Ising sawtooth chain, with J₁, J₂, J₃, J₄, J₅ and h

Each cell of an infinite sawtooth chain has spins a and b, each ±1. A prime marks a spin of the previous cell, and a double prime one of the cell before that. The energy is the sum over cells of w = J₁aa′ + J₂(ab + ab′) + J₃bb″ + J₄aa′b′ + J₅(ba′ + ab″) − h(a + b). Bound the least energy per cell, E₀, over all sequences, for (J₁, J₂, J₃, J₄, J₅, h) = (−3, −1, 3, 4, 3, 13), (−2, 1, 3, −3, 1, 2) and (3, −1, 2, −2, −1, 1).

Write a cell (a, b) as U = ++, X = +−, Y = −+ or D = −−. A sequence is a walk v → v′ on 16 states, the last two cells, and w(x) is the cost of appending x. For any function u, u(v′) − u(v) telescopes, so E₀ ≥ min [w + u(v′) − u(v)] over all steps. Any cycle's mean cost is an upper bound, and the best u reaches the minimum mean cycle.

For (−3, −1, 3, 4, 3, 13), no step is cheaper than appending U to XY, so E₀ ≥ 3 − 2 − 3 − 4 − 6 − 26 = −38. Let fₖ(v) = min [w + fₖ₋₁(v′)], with f₀ = 0, be the least cost of k steps from v.

v | w(U) | w(X) | w(Y) | w(D) | f₁ | f₂ | f₃ | f₄
UU | −18 | −2 | 4 | 16 | −18 | −36 | −56 | −76
UX | −24 | −8 | 10 | 22 | −24 | −54 | −74 | −92
UY | −26 | 2 | 0 | 24 | −26 | −44 | −62 | −82
UD | −16 | 12 | −10 | 14 | −16 | −48 | −66 | −84
XU | −30 | −2 | 4 | 28 | −30 | −48 | −66 | −86
XX | −36 | −8 | 10 | 34 | −36 | −66 | −84 | −102
XY | −38 | 2 | 0 | 36 | −38 | −56 | −74 | −94
XD | −28 | 12 | −10 | 26 | −28 | −58 | −76 | −94
YU | −18 | −2 | 4 | 16 | −18 | −36 | −56 | −76
YX | −24 | −8 | 10 | 22 | −24 | −54 | −74 | −92
YY | −26 | 2 | 0 | 24 | −26 | −44 | −62 | −82
YD | −16 | 12 | −10 | 14 | −16 | −48 | −66 | −84
DU | −30 | −2 | 4 | 28 | −30 | −48 | −66 | −86
DX | −36 | −8 | 10 | 34 | −36 | −66 | −84 | −102
DY | −38 | 2 | 0 | 36 | −38 | −56 | −74 | −94
DD | −28 | 12 | −10 | 26 | −28 | −58 | −76 | −94

Cutting the walk into free pieces of k steps gives E₀ ≥ min fₖ/k = −38, −33, −28, −51/2. Karp's algorithm finds the cycle (UUXX), which gives E₀ ≤ −19, leaving gaps of 42%, 31%, 20%, 14%. Gaps are relative to the full range of the energy per cell, from the minimum to the maximum mean cycle, 45. Take u = min [fₖ + 19k] over k = 0 to 4. Then no excess Δ = w + u(v′) − u(v) + 19 is negative:

v | u | Δ(U) | Δ(X) | Δ(Y) | Δ(D)
UU | 0 | 1 | 0 | 16 | 25
UX | −17 | 1 | 0 | 27 | 38
UY | −7 | 0 | 11 | 19 | 40
UD | −10 | 2 | 13 | 0 | 23
XU | −11 | 0 | 11 | 27 | 48
XX | −28 | 0 | 11 | 38 | 61
XY | −19 | 0 | 23 | 31 | 64
XD | −20 | 0 | 23 | 10 | 45
YU | 0 | 1 | 0 | 16 | 25
YX | −17 | 1 | 0 | 27 | 38
YY | −7 | 0 | 11 | 19 | 40
YD | −10 | 2 | 13 | 0 | 23
DU | −11 | 0 | 11 | 27 | 48
DX | −28 | 0 | 11 | 38 | 61
DY | −19 | 0 | 23 | 31 | 64
DD | −20 | 0 | 23 | 10 | 45

Δ vanishes along XX → XU → UU → UX → XX, which repeats (UUXX), so E₀ = J₁ − J₃ − h = −19. No other cycle ties. A cheapest fault, …(UUXX) UUUXX (UUXX)…, pays 1 on UU → UU. Now vary h ≥ 0 alone. As E₀ is concave, certificates at the crossings and limits (not shown) prove the whole table.

a ground state | E₀ | range
(UDDY) | (h − 22)/2 | 0 ≤ h ≤ 2/3
(UDY) | −32/3 | 2/3 ≤ h ≤ 14/3
(UUXX) | −6 − h | 14/3 ≤ h ≤ 14
(U) | 8 − 2h | h ≥ 14

For (−2, 1, 3, −3, 1, 2), no step is cheaper than appending U to XU, so E₀ ≥ −2 + 2 − 3 − 3 − 4 = −10.

v | w(U) | w(X) | w(Y) | w(D) | f₁ | f₂ | f₃ | f₄
UU | −2 | −8 | 6 | 4 | −8 | −12 | −18 | −28
UX | 2 | −4 | 2 | 0 | −4 | −10 | −20 | −28
UY | 6 | 4 | −6 | −4 | −6 | −12 | −18 | −24
UD | −2 | −4 | 2 | 4 | −4 | −12 | −20 | −28
XU | −10 | −4 | 2 | 12 | −10 | −18 | −22 | −28
XX | −6 | 0 | −2 | 8 | −6 | −16 | −24 | −28
XY | −2 | 8 | −10 | 4 | −10 | −16 | −22 | −28
XD | −10 | 0 | −2 | 12 | −10 | −20 | −28 | −32
YU | −2 | −8 | 6 | 4 | −8 | −12 | −18 | −28
YX | 2 | −4 | 2 | 0 | −4 | −10 | −20 | −28
YY | 6 | 4 | −6 | −4 | −6 | −12 | −18 | −24
YD | −2 | −4 | 2 | 4 | −4 | −12 | −20 | −28
DU | −10 | −4 | 2 | 12 | −10 | −18 | −22 | −28
DX | −6 | 0 | −2 | 8 | −6 | −16 | −24 | −28
DY | −2 | 8 | −10 | 4 | −10 | −16 | −22 | −28
DD | −10 | 0 | −2 | 12 | −10 | −20 | −28 | −32

So E₀ ≥ min fₖ/k = −10, −10, −28/3, −8. Karp's algorithm finds the cycle (UUXX), which gives E₀ ≤ −7, leaving gaps of 16%, 16%, 12%, 5.3%. Gaps are relative to the full range, 19. Take u = min [fₖ + 7k] over k = 0 to 4. Then no excess Δ = w + u(v′) − u(v) + 7 is negative:

v | u | Δ(U) | Δ(X) | Δ(Y) | Δ(D)
UU | −1 | 5 | 0 | 14 | 12
UX | 0 | 5 | 0 | 6 | 0
UY | 0 | 12 | 11 | 1 | 3
UD | 0 | 1 | 0 | 6 | 4
XU | −4 | 0 | 7 | 13 | 23
XX | −3 | 0 | 7 | 5 | 11
XY | −3 | 7 | 18 | 0 | 14
XD | −7 | 0 | 11 | 9 | 19
YU | −1 | 5 | 0 | 14 | 12
YX | 0 | 5 | 0 | 6 | 0
YY | 0 | 12 | 11 | 1 | 3
YD | 0 | 1 | 0 | 6 | 4
DU | −4 | 0 | 7 | 13 | 23
DX | −3 | 0 | 7 | 5 | 11
DY | −3 | 7 | 18 | 0 | 14
DD | −7 | 0 | 11 | 9 | 19

Δ vanishes along XX → XU → UU → UX → XX, which repeats (UUXX), so E₀ = J₁ − J₃ − h = −7. Other cycles, such as (UUXD), have no excess either. In all, 7 steps on 6 states lie on such cycles. The largest eigenvalue of their adjacency matrix is the root 1.1892 of x⁴ − 2, whose logarithm, 0.173, is the residual entropy per cell. Now vary J₅ alone.

a ground state | E₀ | range
(U) | 2J₅ − 4 | J₅ ≤ −2
(XYYD) | J₅ − 6 | −2 ≤ J₅ ≤ −1
(UUXX) | −7 | −1 ≤ J₅ ≤ 1
(UUXD) | −6 − J₅ | 1 ≤ J₅ ≤ 2
(Y) | −4 − 2J₅ | J₅ ≥ 2

For (3, −1, 2, −2, −1, 1), no step is cheaper than appending Y to XX, so E₀ ≥ −3 − 2 − 2 − 2 = −9.

v | w(U) | w(X) | w(Y) | w(D) | f₁ | f₂ | f₃ | f₄
UU | −3 | −1 | 3 | 1 | −3 | −6 | −15 | −20
UX | 3 | 5 | −3 | −5 | −5 | −12 | −17 | −20
UY | −3 | −5 | 7 | 1 | −5 | −10 | −17 | −22
UD | −5 | −7 | 9 | 3 | −7 | −16 | −21 | −24
XU | −5 | 5 | −3 | 3 | −5 | −8 | −13 | −20
XX | 1 | 11 | −9 | −3 | −9 | −14 | −17 | −22
XY | −5 | 1 | 1 | 3 | −5 | −8 | −13 | −20
XD | −7 | −1 | 3 | 5 | −7 | −12 | −15 | −20
YU | −3 | −1 | 3 | 1 | −3 | −6 | −15 | −20
YX | 3 | 5 | −3 | −5 | −5 | −12 | −17 | −20
YY | −3 | −5 | 7 | 1 | −5 | −10 | −17 | −22
YD | −5 | −7 | 9 | 3 | −7 | −16 | −21 | −24
DU | −5 | 5 | −3 | 3 | −5 | −8 | −13 | −20
DX | 1 | 11 | −9 | −3 | −9 | −14 | −17 | −22
DY | −5 | 1 | 1 | 3 | −5 | −8 | −13 | −20
DD | −7 | −1 | 3 | 5 | −7 | −12 | −15 | −20

So E₀ ≥ min fₖ/k = −9, −8, −7, −6. Karp's algorithm finds the cycle (UYXD), which gives E₀ ≤ −5, leaving gaps of 25%, 19%, 13%, 6.3%. Gaps are relative to the full range, 16. Take u = min [fₖ + 5k] over k = 0 to 4. Then no excess Δ = w + u(v′) − u(v) + 5 is negative:

v | u | Δ(U) | Δ(X) | Δ(Y) | Δ(D)
UU | 0 | 2 | 2 | 6 | 0
UX | −2 | 10 | 8 | 4 | 0
UY | −2 | 4 | 0 | 12 | 2
UD | −6 | 6 | 0 | 20 | 12
XU | 0 | 0 | 8 | 0 | 2
XX | −4 | 10 | 16 | 0 | 4
XY | 0 | 0 | 4 | 4 | 2
XD | −2 | 0 | 2 | 10 | 10
YU | 0 | 2 | 2 | 6 | 0
YX | −2 | 10 | 8 | 4 | 0
YY | −2 | 4 | 0 | 12 | 2
YD | −6 | 6 | 0 | 20 | 12
DU | 0 | 0 | 8 | 0 | 2
DX | −4 | 10 | 16 | 0 | 4
DY | 0 | 0 | 4 | 4 | 2
DD | −2 | 0 | 2 | 10 | 10

Δ vanishes along XD → DU → UY → YX → XD, which repeats (UYXD), so E₀ = −J₁ − J₃ = −5. The only other such cycle, (UDXY), shares no state with it, so there is no residual entropy. Now vary J₂ alone.

a ground state | E₀ | range
(U) | 2J₂ − 1 | J₂ ≤ −5/2
(UUXD) | (2J₂ − 7)/2 | −5/2 ≤ J₂ ≤ −3/2
(UYXD) | −5 | −3/2 ≤ J₂ ≤ 0
(XYD) | (−15 − 2J₂)/3 | 0 ≤ J₂ ≤ 3/2
(XYYD) | (−9 − 2J₂)/2 | 3/2 ≤ J₂ ≤ 19/2
(Y) | 5 − 2J₂ | J₂ ≥ 19/2